A quantum dot of 17 unit cubes in two layers

Layer 1:
· A · ·
B C D E
F G H I
J K · ·

Layer 2:
· · · ·
L M · N
O P · Q
· · · ·

Layers are stacked along z, with x to the right and y up the page. Bound the lowest eigenvalue λ of the continuum −∇² in the union of A to Q, with ψ = 0 on its surface. How is the kinetic energy shared between the directions?

Bounds, including the ranges in percent, are rounded outwards (lower ones down, upper ones up). Gaps and those ranges come from the printed bounds.

Enlarging the dot lowers λ, so the enclosing 4×4×2 box gives λ ≥ π²(1/16 + 1/16 + 1/4) ≥ 3.701. The ball of the same volume 17, with a radius just under 1.5951, lies lower too (Faber–Krahn), so λ ≥ π²/1.5951² ≥ 3.879. Along a wall-to-wall chord of length ℓ, the kinetic energy is at least π²/ℓ² per unit probability. Summed over the axis-parallel chords through a point, 1/ℓ² is 1/16 + 1/16 + 1/4 = 3/8 in C and G; 1/16 + 1/9 + 1/4 = 61/144 in B and F; 1/16 + 1/4 + 1/4 = 9/16 in E and I; 1/4 + 1/4 + 1/4 = 3/4 in L, M, O and P; 1/16 + 1/4 + 1 = 21/16 in D, H and K; 1/9 + 1/4 + 1 = 49/36 in J; and no less in A, N and Q. So λ ≥ 3π²/8 ≥ 3.701.

A plane section, which costs at least its own lowest level (certified separately), can replace two of the chords. Each cube then pays for its section and for the chord normal to it.

normal | sections and their lower bounds | a cheapest cube | λ ≥
x | ACGKMP 4.48; BFJLO 4.69; EINQ 4.93; DH 12.33 | C: 4.48 + π²/16 | 5.09
y | BCDELMN, FGHIOPQ 4.69; JK 12.33; A 19.73 | C: 4.69 + π²/16 | 5.30
z | ABCDEFGHIJK 2.39; LMOP 4.93; NQ 12.33 | B: 2.39 + π²/4 | 4.85

The inscribed 2×2×2 box BCFGLMOP gives λ ≤ 3π²/4 ≤ 7.403. A better trial state mixes the normalized ground states of three boxes, each extended by zero: u₁ on BCFGLMOP (2×2×2, level 7.403), u₂ on BCDEFGHI (4×2×1, level 12.96) and u₃ on BCFGJK (2×3×1, level 13.44). Where they overlap, (∫uᵢuⱼ, ∫∇uᵢ·∇uⱼ) is (0.360, 2.00) for u₁u₂; (0.486, 2.94) for u₁u₃; (0.486, 5.64) for u₂u₃. These are rounded to the safe side, and ψ = 20u₁ + 2u₂ + u₃ has ∫ψ² ≥ 455.184 and ∫|∇ψ|² ≤ 3326.64, so λ ≤ 7.309.

Hersch's method gives each shared face its own number p, and adds p∫ψ² over that face to the energy on one side and −p∫ψ² on the other, which changes nothing in total. Each cube then separates into intervals with these Robin coefficients at their ends (∞ at walls), and λ is at least the lowest cube's level. The table gives each interval's two coefficients and its ground state, with rounded constants and coordinates measured within the cube, and adds up the exact levels, each rounded down.

cube | x ends: ground state | y | z | level ≥
A | (∞, ∞): sin(πx) | (−3.6, ∞): sinh(3.59(1−y)) | (∞, ∞): sin(πz) | 9.86 − 12.93 + 9.86 = 6.79
B | (∞, −0.4): sin(1.26x) | (−0.1, ∞): sin(1.50(1−y)) | (∞, 0.1): sin(1.63z) | 1.59 + 2.26 + 2.66 = 6.51
C | (0.4, 2.4): sin(1.35(1−x) + 0.51) | (−0.1, 3.6): sin(1.17(1−y) + 0.31) | (∞, 0.5): sin(1.84z) | 1.81 + 1.37 + 3.37 = 6.55
D | (−2.4, 1.4): cosh(2.41(1−x) + 0.66) | (0, ∞): cos(πy/2) | (∞, ∞): sin(πz) | −5.81 + 2.46 + 9.86 = 6.51
E | (−1.4, ∞): sinh(1.14(1−x)) | (0, ∞): cos(πy/2) | (∞, 2.4): sin(2.36z) | −1.31 + 2.46 + 5.58 = 6.73
F | (∞, −0.2): sin(1.43x) | (2.3, 0.1): sin(1.18y + 0.47) | (∞, 0.3): sin(1.74z) | 2.05 + 1.39 + 3.03 = 6.47
G | (0.2, 2.4): sin(1.25(1−x) + 0.48) | (2.5, 0.1): sin(1.20y + 0.45) | (∞, 0.6): sin(1.88z) | 1.56 + 1.45 + 3.53 = 6.54
H | (−2.4, 1.4): cosh(2.41(1−x) + 0.66) | (∞, 0): sin(πy/2) | (∞, ∞): sin(πz) | −5.81 + 2.46 + 9.86 = 6.51
I | (−1.4, ∞): sinh(1.14(1−x)) | (∞, 0): sin(πy/2) | (∞, 2.4): sin(2.36z) | −1.31 + 2.46 + 5.58 = 6.73
J | (∞, −0.3): sin(1.35x) | (∞, −2.3): sinh(2.25y) | (∞, ∞): sin(πz) | 1.82 − 5.06 + 9.86 = 6.62
K | (0.3, ∞): sin(1.74(1−x)) | (∞, −2.5): sinh(2.46y) | (∞, ∞): sin(πz) | 3.03 − 6.08 + 9.86 = 6.81
L | (∞, −0.2): sin(1.43x) | (−0.1, ∞): sin(1.50(1−y)) | (−0.1, ∞): sin(1.50(1−z)) | 2.05 + 2.26 + 2.26 = 6.57
M | (0.2, ∞): sin(1.69(1−x)) | (−0.1, ∞): sin(1.50(1−y)) | (−0.5, ∞): sin(1.17(1−z)) | 2.85 + 2.26 + 1.35 = 6.46
N | (∞, ∞): sin(πx) | (0, ∞): cos(πy/2) | (−2.4, ∞): sinh(2.36(1−z)) | 9.86 + 2.46 − 5.56 = 6.76
O | (∞, −0.2): sin(1.43x) | (∞, 0.1): sin(1.63y) | (−0.3, ∞): sin(1.35(1−z)) | 2.05 + 2.66 + 1.82 = 6.53
P | (0.2, ∞): sin(1.69(1−x)) | (∞, 0.1): sin(1.63y) | (−0.6, ∞): sin(1.05(1−z)) | 2.85 + 2.66 + 1.10 = 6.61
Q | (∞, ∞): sin(πx) | (∞, 0): sin(πy/2) | (−2.4, ∞): sinh(2.36(1−z)) | 9.86 + 2.46 − 5.56 = 6.76

Hence λ ≥ 6.46, set by M, which beats the planes' 5.30. Subdividing tightens this. Each row below uses the optimal p on its grid for the lower bound, and Rayleigh–Ritz with piecewise triquadratic functions for the upper one. Graded parts grow as 1:3:5 from both ends.

parts per side | numbers p | functions | lower | upper | gap/upper | time
1 | 25 | 53 | 6.54 | 6.98 | 6.3% | 20 ms
2 equal | 304 | 715 | 6.66 | 6.89 | 3.3% | 80 ms
4 equal | 2848 | 7127 | 6.75 | 6.87 | 1.7% | 0.9 s
4 graded | 2848 | 7127 | 6.781 | 6.854 | 1.1% | 1.0 s
6 graded | 10080 | 25763 | 6.812 | 6.849 | 0.54% | 9.2 s

Let T be the ground state's kinetic energy along one axis. Multiplying that term by t is the same as dividing lengths along the axis by √t, and the new level is at most 6.849 + (t − 1)T.

axis | t | lower | upper | hence
x | 0.64 | 6.026 | 6.087 | T ≤ 2.29
x | 1.44 | 7.651 | 7.742 | T ≥ 1.82
y | 0.64 | 6.067 | 6.123 | T ≤ 2.18
y | 1.44 | 7.601 | 7.698 | T ≥ 1.70
z | 0.64 | 5.708 | 5.789 | T ≤ 3.17
z | 1.44 | 7.977 | 8.044 | T ≥ 2.56

With 6.812 ≤ λ ≤ 6.849, T is 26% to 34% of λ along x (the best trial state has 30.3%), 24% to 33% of λ along y (the best trial state has 28.9%) and 37% to 47% of λ along z (the best trial state has 40.8%).